The anatomy of a DQG certificate for cyclobutanone (C₄H₆O), (10e, 9o)

The model geometry is C2v, with these bond lengths in Å: C1–O 1.20; C1–C2, C1–C4 1.51; C2–C3, C3–C4 1.54; C2–H1, C2–H2, C4–H5, C4–H6 1.09; C3–H3, C3–H4 1.09. Angles: C4–C3–C2 90°, H3–C3–C2 114°, H1–C2–C3 116°. Dihedrals: H1–C2–C3–C4 116°, C4–C3–C2–C1 0°, O–C1–C2–C3 180°, H3–C3–C2–C1 about 116°. H is the Coulomb Hamiltonian of 10 electrons in the 9 natural orbitals of a ¹A₁ CASSCF/cc-pVDZ solution, with 14 inner orbitals (7 a₁, 1 a₂, 1 b₁, 5 b₂) kept full. This finite model is defined by its integrals in double precision, and its lower bounds say nothing about the continuum.

Orbitals (C2v labels; main atomic weights):
1 (a₁): on O; O 2s 83%, O 2p 9%
2 (a₁): σ(C3–H3, C3–H4); H3/H4 1s 43%, C3 2p 30%
3 (a₁): σ(C1–O); O 2p 63%, C1 2p 22%
4 (b₁): σ(C3–H3, C3–H4); C3 2p 54%, H3/H4 1s 44%
5 (b₁): π(C1–O); O 2p 66%, C1 2p 34%
6 (b₁): π*(C1–O); C1 2p 59%, O 2p 33%
7 (a₁): σ*(C1–O); C1 2p 24%, C1 2s 23%, O 2p 21%, non-valence 10%
8 (a₁): σ*(C3–H3, C3–H4); H3/H4 1s 46%, C3 2s 22%
9 (b₁): σ*(C3–H3, C3–H4); H3/H4 1s 54%, C3 2p 40%

The determinant Φ with occupations |222220000⟩ lies at −229.8107 hartree. E is H's lowest singlet eigenvalue, in millihartree (mEh) from there, and −E will be called the correlation energy. Which spin and symmetry blocks of the D, Q and G conditions carry the lower bound, and which squares hold its slack?

Energy bounds are rounded outwards (lower ones down, upper ones up). The gaps and percentages that follow come from the printed numbers, except the channels' shares in Φ and Ψ, which are rounded to add up to 100%.

⟨H⟩ is linear in the one- and two-electron density matrices (the moments), so its minimum under conditions that every state obeys is a lower bound, here certified in interval arithmetic. The minimizing moments are called the optimum. With annihilators a, occupations n = a†a and their total N, ⟨B†B⟩ ≥ 0 for any linear combination B of monomials aa (D), a†a† (Q) or a†a (G). The moments are spin-invariant, and obey the sum rules ⟨X(N − 10)⟩ = ⟨XS_z⟩ = 0 for X = 1 or a†a. So the 10 electrons form 15 singlet and 30 triplet pairs, and the 8 holes 10 and 18. The singlet operators are P(p,q) = (a_p↑a_q↓ + a_q↑a_p↓)/√2, P(p,p) = a_p↑a_p↓ and C(p,q) = (a†_p↑a_q↑ + a†_p↓a_q↓)/√2, and the triplets are represented by R(p,q) = a_p↑a_q↑ and M(p,q) = a†_p↑a_q↓. Each condition thus splits into a singlet and a triplet channel, which are matrices with a row for each operator.

Full CI (2,676 ¹A₁ functions) gives a state Ψ with the leading weights |222220000⟩ 0.943, |222202000⟩ 0.022, |221211100⟩ 0.0095, |212120011⟩ 0.0065, |222020002⟩ 0.0043, |220220200⟩ 0.0028 and occupations 1.998, 1.983, 1.980, 1.980, 1.943, 0.059, 0.020, 0.019, 0.018. Ψ proves E ≤ −108.00 and is numerically exact, so a lower bound's gap to that is its own slack. DQG gives E ≥ −111.82 in 0.8 s, a gap of 3.82 mEh, or 3.5% of the correlation energy.

The multipliers found write H − L = Σ w B†B, with L the bound and w ≥ 0 in mEh, up to the sum rules and the spin average. So in Φ the squares add up to −L = 111.82 mEh. These are the largest, with the leading terms of each normalized B (all such details are uncertified).
block | terms of B that annihilate Φ | its other terms | w | ⟨B†B⟩ in Φ | product
G singlet A₁ | 0.77 C(3,7) − 0.30 C(5,6) − 0.23 C(3,8) + … | −0.13 C(6,5) + 0.12 C(3,3) − 0.12 C(2,2) − 0.11 C(4,4) + 0.08 C(7,3) + … | 1425 | 0.024 | 34.2
G singlet A₁ | 0.67 C(4,9) + 0.66 C(2,8) + 0.23 C(2,7) + … | 0.09 C(9,4) + 0.08 C(8,2) − 0.07 C(3,3) + 0.05 C(4,4) + 0.04 C(2,2) + … | 1085 | 0.016 | 17.4
G singlet A₁ | 0.34 C(9,9) + 0.31 C(8,8) − 0.29 C(7,7) + … | 0.34 C(4,4) + 0.33 C(2,2) − 0.30 C(3,3) − 0.19 C(1,1) − 0.18 C(5,5) + … | 2600 | 0.0054 | 14.0
G triplet A₁ | 0.70 M(3,7) + 0.44 M(1,1) + 0.32 M(1,7) + … | 0.06 M(6,5) − 0.05 M(7,3) + 0.02 M(8,3) − 0.01 M(7,1) + 0.01 M(7,2) | 1088 | 0.0072 | 7.83
That is 66% of the sum.

In Ψ they add up to the gap, and the bound would be exact if every B annihilated Ψ. These are the largest there.
block | terms of B that annihilate Φ | its other terms | w | ⟨B†B⟩ in Ψ | product
G singlet B₁ | 0.61 C(9,8) + 0.57 C(4,2) − 0.36 C(8,9) + … | none above 0.01 | 126 | 0.0029 | 0.365
G singlet A₁ | 0.77 C(3,7) − 0.30 C(5,6) − 0.23 C(3,8) + … | −0.13 C(6,5) + 0.12 C(3,3) − 0.12 C(2,2) − 0.11 C(4,4) + 0.08 C(7,3) + … | 1425 | 0.00025 | 0.356
G singlet A₁ | 0.76 C(5,6) + 0.48 C(1,7) + 0.19 C(3,7) + … | 0.13 C(5,5) − 0.12 C(3,3) + 0.10 C(6,5) − 0.06 C(7,3) + 0.03 C(1,1) + … | 503 | 0.00067 | 0.337
G singlet A₁ | 0.34 C(9,9) + 0.31 C(8,8) − 0.29 C(7,7) + … | 0.34 C(4,4) + 0.33 C(2,2) − 0.30 C(3,3) − 0.19 C(1,1) − 0.18 C(5,5) + … | 2600 | 0.00013 | 0.338
That is 37% of the sum.

Each channel's share of those two sums, over all its squares before rounding, and the bound without it:
channel | rows | in Φ | in Ψ | E ≥ without it | factor on the gap
D singlet | 45 | 6% | 2% | −113.66 | ×1.48
D triplet | 36 | < 1% | 1% | −111.84 | ×1.01
Q singlet | 45 | 7% | 6% | −117.65 | ×2.53
Q triplet | 36 | < 1% | 4% | −112.46 | ×1.17
G singlet | 81 | 69% | 66% | −1366 | ×329
G triplet | 81 | 18% | 21% | −122.31 | ×3.75

Without the G singlet, the optimum violates G, for example on orbitals 4 [σ(C3–H3, C3–H4)], 6 [π*(C1–O)] and 9 [σ*(C3–H3, C3–H4)]. Take B₁ = n₄↑, B₂ = n₆↓ and B₃ = n₉↑.
rounded mean of | Ψ | optimum
B₁†B₁ = n₄↑ | 0.990 | 0.500
B₂†B₂ = n₆↓ | 0.029 | 0.500
B₃†B₃ = n₉↑ | 0.009 | 0.500
B₁†B₂ = n₄↑n₆↓ | 0.029 | 0.500
B₁†B₃ = n₄↑n₉↑ | 0.002 | 0.000
B₂†B₃ = n₆↓n₉↑ | 0.000 | 0.500
For B = B₁ − B₂ + B₃, the last column gives ⟨B†B⟩ = 0.500 + 0.500 + 0.500 − 2×0.500 + 2×0.000 − 2×0.500 = −0.500, against 0.974 in Ψ.

Without the G triplet, the optimum violates G, for example on orbitals 4 [σ(C3–H3, C3–H4)] and 9 [σ*(C3–H3, C3–H4)]. Take B₁ = a†₉↑a₄↓ and B₂ = a†₄↑a₉↓.
rounded mean of | Ψ | optimum
B₁†B₁ = n₄↓(1−n₉↑) = n₄↓ − n₄↓n₉↑ | 0.987 | 0.989
B₂†B₂ = (1−n₄↑)n₉↓ = n₉↓ − n₄↑n₉↓ | 0.006 | 0.006
B₁†B₂ = a†₄↓a₉↑a†₄↑a₉↓ = −a†₄↑a†₄↓a₉↓a₉↑ | 0.067 | 0.100
In the last column the cross term's size exceeds the Cauchy–Schwarz limit √(0.989×0.006) = 0.077. For B = B₁ − 7B₂, ⟨B†B⟩ = 0.989 + 49×0.006 − 14×0.100 = −0.117, against 0.343 in Ψ.

Without the Q singlet, the optimum violates Q, for example on orbitals 1 [on O], 5 [π(C1–O)] and 6 [π*(C1–O)]. Take B₁ = a†₆↑a†₆↓, B₂ = a†₅↑a†₅↓ and B₃ = a†₁↑a†₁↓.
rounded mean of | Ψ | optimum
B₁†B₁ = (1−n₆↑)(1−n₆↓) = 1 − n₆↑ − n₆↓ + n₆↑n₆↓ | 0.965 | 0.961
B₂†B₂ = (1−n₅↑)(1−n₅↓) = 1 − n₅↑ − n₅↓ + n₅↑n₅↓ | 0.023 | 0.026
B₃†B₃ = (1−n₁↑)(1−n₁↓) = 1 − n₁↑ − n₁↓ + n₁↑n₁↓ | 0.001 | 0.002
B₁†B₂ = a₆↓a₆↑a†₅↑a†₅↓ = a†₅↑a†₅↓a₆↓a₆↑ | −0.148 | −0.162
B₁†B₃ = a₆↓a₆↑a†₁↑a†₁↓ = a†₁↑a†₁↓a₆↓a₆↑ | −0.024 | −0.045
B₂†B₃ = a₅↓a₅↑a†₁↑a†₁↓ = a†₁↑a†₁↓a₅↓a₅↑ | 0.004 | −0.006
For B = B₁ + 4B₂ + 4B₃, the last column gives ⟨B†B⟩ = 0.961 + 16×0.026 + 16×0.002 − 8×0.162 − 8×0.045 − 32×0.006 = −0.439, against 0.101 in Ψ.

Without the D singlet, the optimum violates D, for example on orbitals 5 [π(C1–O)], 6 [π*(C1–O)] and 9 [σ*(C3–H3, C3–H4)]. Take B₁ = a₆↓a₅↑ and B₂ = a₉↓a₉↑.
rounded mean of | Ψ | optimum
B₁†B₁ = n₅↑n₆↓ | 0.006 | 0.007
B₂†B₂ = n₉↑n₉↓ | 0.005 | 0.002
B₁†B₂ = a†₅↑a†₆↓a₉↓a₉↑ | 0.000 | 0.011
In the last column the cross term's size exceeds the Cauchy–Schwarz limit √(0.007×0.002) = 0.004. For B = B₁ − B₂, ⟨B†B⟩ = 0.007 + 0.002 − 2×0.011 = −0.013, against 0.011 in Ψ.

Without the Q triplet, the optimum violates Q, for example on orbitals 2 [σ(C3–H3, C3–H4)], 3 [σ(C1–O)], 4 [σ(C3–H3, C3–H4)], 5 [π(C1–O)], 6 [π*(C1–O)] and 7 [σ*(C1–O)]. Take B₁ = a†₆↑a†₇↑, B₂ = a†₃↑a†₅↑ and B₃ = a†₂↑a†₄↑.
rounded mean of | Ψ | optimum
B₁†B₁ = (1−n₆↑)(1−n₇↑) = 1 − n₆↑ − n₇↑ + n₆↑n₇↑ | 0.9626 | 0.9613
B₂†B₂ = (1−n₃↑)(1−n₅↑) = 1 − n₃↑ − n₅↑ + n₃↑n₅↑ | 0.0020 | 0.0029
B₃†B₃ = (1−n₂↑)(1−n₄↑) = 1 − n₂↑ − n₄↑ + n₂↑n₄↑ | 0.0003 | 0.0014
B₁†B₂ = a₇↑a₆↑a†₃↑a†₅↑ = a†₃↑a†₅↑a₇↑a₆↑ | −0.0386 | −0.0414
B₁†B₃ = a₇↑a₆↑a†₂↑a†₄↑ = a†₂↑a†₄↑a₇↑a₆↑ | 0.0000 | −0.0254
B₂†B₃ = a₅↑a₃↑a†₂↑a†₄↑ = a†₂↑a†₄↑a₅↑a₃↑ | 0.0000 | −0.0019
For B = B₁ + 9B₂ + 10B₃, the last column gives ⟨B†B⟩ = 0.9613 + 81×0.0029 + 100×0.0014 − 18×0.0414 − 20×0.0254 − 180×0.0019 = −0.2590, against 0.4598 in Ψ.

Dropping a single symmetry block of G gives these lower bounds, and factors on the gap.
symmetry | rows | singlet | triplet
A₁ | 41 | −1366 (×329) | −121.88 (×3.63)
B₁ | 40 | −121.68 (×3.58) | −112.30 (×1.13)